Bounds on the spin states of a dimer of σ-bonded four-orbital ions with six electrons

The cluster has eight orbitals and six electrons, with model parameters in eV:
- ion A: orbitals σ, a, b and c at ε = 0, with σ raised by 1; U = 1.5, J = 0.3
- ion B: orbitals σ, a, b and c at ε = −0.5, with σ raised by 1; U = 1.5, J = 0.3
Each atom has Σ εᵢnᵢ + U Σ nᵢ↑nᵢ↓, plus Kanamori's (U − 5J/2)nᵢnⱼ − 2J Sᵢ·Sⱼ + J(c†ᵢ↑c†ᵢ↓cⱼ↓cⱼ↑ + h.c.) for each pair of its orbitals. The hopping −t Σσ (c†ᵢσ cⱼσ + h.c.) has t = 1.4 for A(σ)–B(σ).

E(S) is this finite model's lowest energy with total spin S, measured from 2.1 eV, the rounded minimum without hopping. Which spin is lowest, and how much of the Hilbert space does a proof need?

Bounds are rounded outwards (lower ones down, upper ones up, after a tiny safety margin that can shift even round values). Unless stated otherwise, differences and percentages come from the printed numbers, and those marked ≤ are rounded up.

Write n(s) for an atom with n electrons and spin s. The atomic multiplets used below are
- A: 2(1) at 0.6; 3(3/2) at 1.8 and 2.8; 3(1/2) at 2.7
- B: 3(3/2) at 0.3; 3(1/2) at 1.2; 4(2) at 2.6

Sort the states of spin S into classes by the multiplet on each atom. If a state's parts have lengths xₖ, then ⟨H⟩ ≥ Σ fₖxₖ² − 2Σ τₖₗxₖxₗ, where fₖ is class k's atomic energy and τₖₗ, for l < k, is the norm of the hopping between two classes. So this comparison matrix's lowest eigenvalue bounds E(S) from below. H also conserves the parity of the electron count in each of {A(σ), B(σ)}, A(a), A(b), A(c), B(a), B(b) and B(c), so each parity sector can have its own matrix, and E(S) is at least the least of their bounds. Numerically a lowest state lies in (even, odd, odd, odd, odd, odd, odd) for S = 0 and (odd, even, odd, odd, odd, odd, odd) for S = 3. There the matrix has two classes for S = 0 and two classes for S = 3.

class | A B | f | τ to earlier rows, S = 0 | τ to earlier rows, S = 3 | x² at the bound, S = 3 | true weight
1 | 3(3/2) 3(3/2) | 0 | – | no such state | – | –
2 | 3(3/2) 3(3/2) | 1 | no such state | – | 0.518 | 0.518
3 | 2(1) 4(2) | 1.1 | no such state | 1.40 to 2 | 0.482 | 0.482
4 | 3(1/2) 3(1/2) | 1.8 | – | no such state | – | –

With their entries unrounded, the matrices' lowest eigenvalues are at least −0.0001 and −0.3509. Next, keep all states below a cut in f. Alone they give an upper bound. Keeping their coupling to the rest, whose own block is replaced by floors from its comparison matrix, gives a lower bound. For S = 3 the cuts keep 1, 25 and 28 of 28 states. The last row is a verified diagonalization, and the others took 19 s in all.

method | E(0) | E(1) | E(2) | E(3)
classes by charge alone | ≥ −2.184 | ≥ −2.366 | ≥ −2.354 | ≥ −1.363
classes by multiplet | ≥ −0.174 | ≥ −0.760 | ≥ −0.801 | ≥ −0.351
classes by multiplet and parity | ≥ −0.174 | ≥ −0.760 | ≥ −0.801 | ≥ −0.351
cut at 1 eV | [−0.174, 0.001] | [−0.760, 0.001] | [−0.801, 0.001] | [−0.351, 0.001]
cut at 3 eV | [−0.001, 0.001] | [−0.248, −0.113] | [−0.238, −0.237] | [−0.351, −0.350]
cut at 6 eV | [−0.001, 0.001] | [−0.114, −0.113] | [−0.238, −0.237] | [−0.351, −0.350]
all states | [−0.0001, 0.0001] | [−0.1138, −0.1137] | [−0.2372, −0.2371] | [−0.3509, −0.3508]

For S = 3 the multiplet bound in the sector shown is tight to 10⁻⁶ eV before rounding. The ground state is a septet, and the quintet is 113.6 to 113.8 meV higher. Given its upper bound, the rows down to the cut at 3 eV already exclude the other spins shown. Comparing the bounds by multiplet and parity with each other would wrongly favour S = 2. Successive intervals from S = 0 are in the ratio 1 : 1.08 : 1.00, where a Heisenberg coupling gives 1 : 2 : 3 and pure double exchange gives equal ones.

With every hopping scaled, the bound by multiplet and parity and a numerical eigenvector give these brackets.

factor | E(0) | E(1) | E(2) | E(3) | width/|E(3)|
0.25 | [−0.00001, 0.00001] | [−0.00001, 0.00001] | [−0.00001, 0.00001] | [−0.00001, 0.00001] | –
0.5 | [−0.00001, 0.00001] | [−0.00001, 0.00001] | [−0.00001, 0.00001] | [−0.00001, 0.00001] | –
1.5 | [−1.507, −1.048] | [−2.171, −1.027] | [−1.986, −0.981] | [−1.05060, −1.05059] | ≤0.01%
2 | [−3.184, −2.398] | [−4.093, −2.381] | [−3.193, −2.347] | [−1.75045, −1.75044] | ≤0.01%